Proving Temple's hypothesis for ¹A₁, ³B₂ and ¹B₂ in He₂H₃⁵⁺ (flat bow tie, R = 1.5 bohr)

Two electrons move in the continuum around fixed nuclei: the equilateral triangles H(1)–He(1)–H(2) and H(1)–He(2)–H(3), of side R, point in opposite directions from H(1), in one plane, with He(1) on the same side as He(2), where R = 1.5. In atomic units Ĥ = h₁ + h₂ + 1/r₁₂, with h = −∇²/2 − 1/r_H(1) − 2/r_He(1) − 1/r_H(2) − 2/r_He(2) − 1/r_H(3). Energies omit the nuclear repulsion, 2·1/1.5 + 4·2/1.5 + 1/2.598 + 4/2.598 + 2·2/3 ≈ 9.925. The point group is C2v, with H(1) at (0, 0, −0.21), He(1) at (0, 1.30, 0.54) and H(2) at (0, 1.30, −0.96) and the others placed by symmetry. In each of the sectors ¹A₁ (totally symmetric), ³B₂ (transforming like y) and ¹B₂, the levels are E₀ ≤ E₁ ≤ …, with each multiplet counted once. How much repulsion must a bound on E₁ keep for Temple's inequality to bound E₀?

Bounds are rounded outwards (lower ones and ρ down, upper ones up). Gaps and widths come from the printed numbers, and the gaps are rounded up.

For a normalized ψ of K symmetrized correlated Gaussians, λ = ⟨Ĥ⟩ is an upper bound and r = (Ĥ − λ)ψ is the residual. If λ < ρ ≤ E₁, then (Ĥ − E₀)(Ĥ − ρ) ≥ 0, which gives Temple's E₀ ≥ λ − ‖r‖²/(ρ − λ). Even with half its kinetic energy, h is certified to stay above −7.7. So with T the electrons' kinetic energy and any s > 0, Ĥ + c ≥ (T + s)/2 for c = 15.4 + s/2. Dividing the product by Ĥ + c discounts the residual's short wavelengths, and gives the weighted bound E₀ ≥ λ − μ(ρ + c)/(ρ − λ) for a certified μ ≥ 2⟨r|(T + s)⁻¹|r⟩. Both norms are rounded up far enough to cover the rounding of λ.

The states of h below −1.16 are counted by the eigenvalues above 1 of its Birman–Schwinger kernel. Expanding that in 1925 Sturmians, with a bound on the rest, shows that eigenvalue number 28 is at most 0.985, so there are only 27: 11×a₁ + 7×b₂ + 6×b₁ + 3×a₂. Gaussian orbitals |i⟩ approximate those, and 4×a₁ + 3×b₂ + 2×b₁ + a₂ more allow for correlation. Bounds on their residuals prove h ≥ Σ eᵢ|i⟩⟨i| − 1.16(1 − P), where P projects on all 37. These are the main ones used below, with their radius about the centre of charge, their mean inverse distance from each kind of centre (which shows where they sit) and their e:

orbital | √⟨r²⟩ | ⟨1/r_H(1)⟩ | ⟨1/r_He(1)⟩ | ⟨1/r_H(2)⟩ | e
1a₁ | 1.32 | 1.00 | 1.02 | 0.59 | −4.763
1b₂ | 1.53 | 0.71 | 1.22 | 0.56 | −4.423
2a₁ | 1.47 | 1.09 | 0.84 | 0.65 | −3.513
3a₁ | 1.74 | 0.83 | 0.63 | 0.69 | −2.959
2b₂ | 1.9 | 0.64 | 0.62 | 0.89 | −2.896
4a₁ | 2.3 | 0.58 | 0.53 | 0.43 | −2.298
3b₂ | 2.7 | 0.49 | 0.52 | 0.42 | −2.042
7a₁ | 2.9 | 0.52 | 0.44 | 0.38 | −1.776

Without repulsion a configuration has its bare energy, the sum of its e. A state with an electron outside P is only known to lie above −4.763 − 1.16 = −5.923, a ceiling on every bound from these orbitals. Bazley's projection restores part of the repulsion: by Cauchy–Schwarz, 1/r₁₂ is at least the operator that is (Q r₁₂ Q)⁻¹ on a set Q of configurations and 0 elsewhere, so that replacement lowers every level. A bound is set either by an eigenvalue of the matrix inside Q or by something left outside. Q starts from the lowest two configurations. Each later step adds the lowest one outside if that holds the bound down, and otherwise the one that gains most at that step. The first few give a certificate: with their bare energies D on a diagonal and a rounded matrix M ≥ Q r₁₂ Q, completing squares in D + M⁻¹ − x leaves as many negative ones as there are eigenvalues below x. That is done with the exact M⁻¹ and shown rounded, without terms under 0.0005, and rounding M and x can leave it a little below the table's row for the same configurations. The conclusions use each table's last row, and not these short certificates. Each table also shows how far below λ the two bounds on E₀ fall with that ρ, rounded up.

¹A₁ has 15·16/2 (a₁⊗a₁) + 10·11/2 (b₂⊗b₂) + 8·9/2 (b₁⊗b₁) + 4·5/2 (a₂⊗a₂) = 221 configurations. With K = 256 (120 s), λ = −8.856522, ‖r‖² = 0.104, s = 2, c = 16.4 and μ = 1.25×10⁻⁵.

added to Q | its bare energy | ρ set by | ρ | ρ − λ | Temple gap | weighted gap
nothing |  | (1b₂)² | −8.846 | 0.010522 | 9.89 | 0.008975
(1a₁)² | −4.763 − 4.763 = −9.526 | (1b₂)² | −8.846 | 0.010522 | 9.89 | 0.008975
(1b₂)² | −4.423 − 4.423 = −8.846 | 1a₁ 2a₁ | −8.276 | 0.580522 | 0.180 | 0.000175
1a₁ 2a₁ | −4.763 − 3.513 = −8.276 | Q's matrix | −8.174 | 0.682522 | 0.153 | 0.000151
(2a₁)² | −3.513 − 3.513 = −7.026 | Q's matrix | −8.161 | 0.695522 | 0.150 | 0.000149
1b₂ 3b₂ | −4.423 − 2.042 = −6.465 | Q's matrix | −8.150 | 0.706522 | 0.148 | 0.000146
1a₁ 4a₁ | −4.763 − 2.298 = −7.061 | Q's matrix | −8.143 | 0.713522 | 0.146 | 0.000145
all 221 |  | Q's matrix | −8.083 | 0.773522 | 0.135 | 0.000135

Dropping the repulsion already gives ρ > λ. For the first three, with x = −8.175:

rows of M | rows of M⁻¹, to four decimals | diagonal of D + M⁻¹ − x
1.663  −0.597  0.114 | 0.6799  0.2211  0.0114 | −0.6711
−0.597  1.858  −0.436 | 0.2211  0.6455  0.1545 | −0.0255
0.114  −0.436  1.659 | 0.0114  0.1545  0.6426 | 0.5416

The quadratic form is about −0.671(v₁ − 0.330v₂ − 0.017v₃)² + 0.542(v₃ + 0.292v₂)² + 0.0012v₂². Outside Q nothing is below 1a₁ 3a₁ at −7.722, so E₁ ≥ −8.175, against the table's −8.174.

³B₂ has 15·10 (a₁⊗b₂) + 8·4 (b₁⊗a₂) = 182 configurations. With K = 256 (120 s), λ = −8.7251137, ‖r‖² = 0.0869, s = 5, c = 17.9 and μ = 4.99×10⁻⁶.

added to Q | its bare energy | ρ set by | ρ | ρ − λ | Temple gap | weighted gap
nothing |  | 1b₂ 2a₁ | −7.936 | 0.7891137 | 0.111 | 0.0000631
1a₁ 1b₂ | −4.763 − 4.423 = −9.186 | 1b₂ 2a₁ | −7.936 | 0.7891137 | 0.111 | 0.0000631
1b₂ 2a₁ | −4.423 − 3.513 = −7.936 | 1a₁ 2b₂ | −7.659 | 1.0661137 | 0.0816 | 0.0000480
1a₁ 2b₂ | −4.763 − 2.896 = −7.659 | Q's matrix | −7.465 | 1.2601137 | 0.0690 | 0.0000414
2a₁ 3b₂ | −3.513 − 2.042 = −5.555 | Q's matrix | −7.457 | 1.2681137 | 0.0686 | 0.0000411
2a₁ 2b₂ | −3.513 − 2.896 = −6.409 | Q's matrix | −7.453 | 1.2721137 | 0.0684 | 0.0000410
1b₂ 7a₁ | −4.423 − 1.776 = −6.199 | Q's matrix | −7.450 | 1.2751137 | 0.0682 | 0.0000409
all 182 |  | Q's matrix | −7.430 | 1.2951137 | 0.0671 | 0.0000404

Dropping the repulsion already gives ρ > λ. For the first three, with x = −7.467:

rows of M | rows of M⁻¹, to four decimals | diagonal of D + M⁻¹ − x
2.39  −0.32  −0.07 | 0.4278  0.0658  0.0211 | −1.2912
−0.32  2.16  −0.25 | 0.0658  0.4793  0.0566 | 0.0103
−0.07  −0.25  2.20 | 0.0211  0.0566  0.4616 | 0.2696

The quadratic form is about −1.291(v₁ − 0.051v₂ − 0.016v₃)² + 0.270(v₃ + 0.213v₂)² + 0.0013v₂². Outside Q nothing is below 1b₂ 3a₁ at −7.382, so E₁ ≥ −7.467, against the table's −7.465.

¹B₂ has 15·10 (a₁⊗b₂) + 8·4 (b₁⊗a₂) = 182 configurations. With K = 256 (110 s), λ = −8.180403, ‖r‖² = 0.113, s = 5, c = 17.9 and μ = 1.61×10⁻⁵.

added to Q | its bare energy | ρ set by | ρ | ρ − λ | Temple gap | weighted gap
nothing |  | 1b₂ 2a₁ | −7.936 | 0.244403 | 0.463 | 0.000657
1a₁ 1b₂ | −4.763 − 4.423 = −9.186 | 1b₂ 2a₁ | −7.936 | 0.244403 | 0.463 | 0.000657
1b₂ 2a₁ | −4.423 − 3.513 = −7.936 | 1a₁ 2b₂ | −7.659 | 0.521403 | 0.217 | 0.000317
1a₁ 2b₂ | −4.763 − 2.896 = −7.659 | Q's matrix | −7.387 | 0.793403 | 0.143 | 0.000214
2a₁ 2b₂ | −3.513 − 2.896 = −6.409 | 1b₂ 3a₁ | −7.382 | 0.798403 | 0.142 | 0.000213
1b₂ 3a₁ | −4.423 − 2.959 = −7.382 | Q's matrix | −7.381 | 0.799403 | 0.142 | 0.000212
1b₂ 7a₁ | −4.423 − 1.776 = −6.199 | Q's matrix | −7.377 | 0.803403 | 0.141 | 0.000211
all 182 |  | Q's matrix | −7.355 | 0.825403 | 0.137 | 0.000206

Dropping the repulsion already gives ρ > λ. For the first three, with x = −7.388:

rows of M | rows of M⁻¹, to four decimals | diagonal of D + M⁻¹ − x
1.187  −0.301  −0.049 | 0.8867  0.1650  0.0586 | −0.9113
−0.301  1.793  −0.493 | 0.1650  0.6263  0.1488 | 0.0783
−0.049  −0.493  2.129 | 0.0586  0.1488  0.5055 | 0.2345

The quadratic form is about −0.911(v₁ − 0.181v₂ − 0.064v₃)² + 0.238(v₃ + 0.669v₂)² + 0.0015v₂². Outside Q nothing is below 1b₂ 3a₁ at −7.382, so E₁ ≥ −7.388, against the table's −7.387.

Below, E₀ is enclosed by λ and the smallest gap. Separate Ritz calculations bound E₁ from above. The width of E₀'s enclosure is given relative to the ionization energy (the ion's ground energy, from a separate trial function, less this level's upper bound: −4.759 + 8.856 = 4.097 for ¹A₁, −4.759 + 8.725 = 3.966 for ³B₂, −4.759 + 8.180 = 3.421 for ¹B₂).

sector | leading configurations of E₀ → E₁ (uncertified) | E₀ | width | E₁ | E₁ − E₀
¹A₁ | (1a₁)² (85%) → (1b₂)² (73%) | [−8.856657, −8.856522] | 0.0033% | [−8.083, −8.025] | [0.773, 0.832]
³B₂ | 1a₁ 1b₂ (99%) → 1b₂ 2a₁ (92%) | [−8.7251541, −8.7251137] | 0.0010% | [−7.43, −7.413] | [1.295, 1.313]
¹B₂ | 1a₁ 1b₂ (92%) → 1b₂ 2a₁ (51%) | [−8.180609, −8.180403] | 0.0060% | [−7.355, −7.330] | [0.825, 0.851]

The second Ritz value of ψ's Gaussians, −7.410 in ³B₂ and −7.304 in ¹B₂, is above E₁ and would be a false ρ. The lowest triplet is ³B₂, as the same methods give ³A₁ ≥ −7.734, ³B₁ ≥ −7.049 and ³A₂ ≥ −6.737.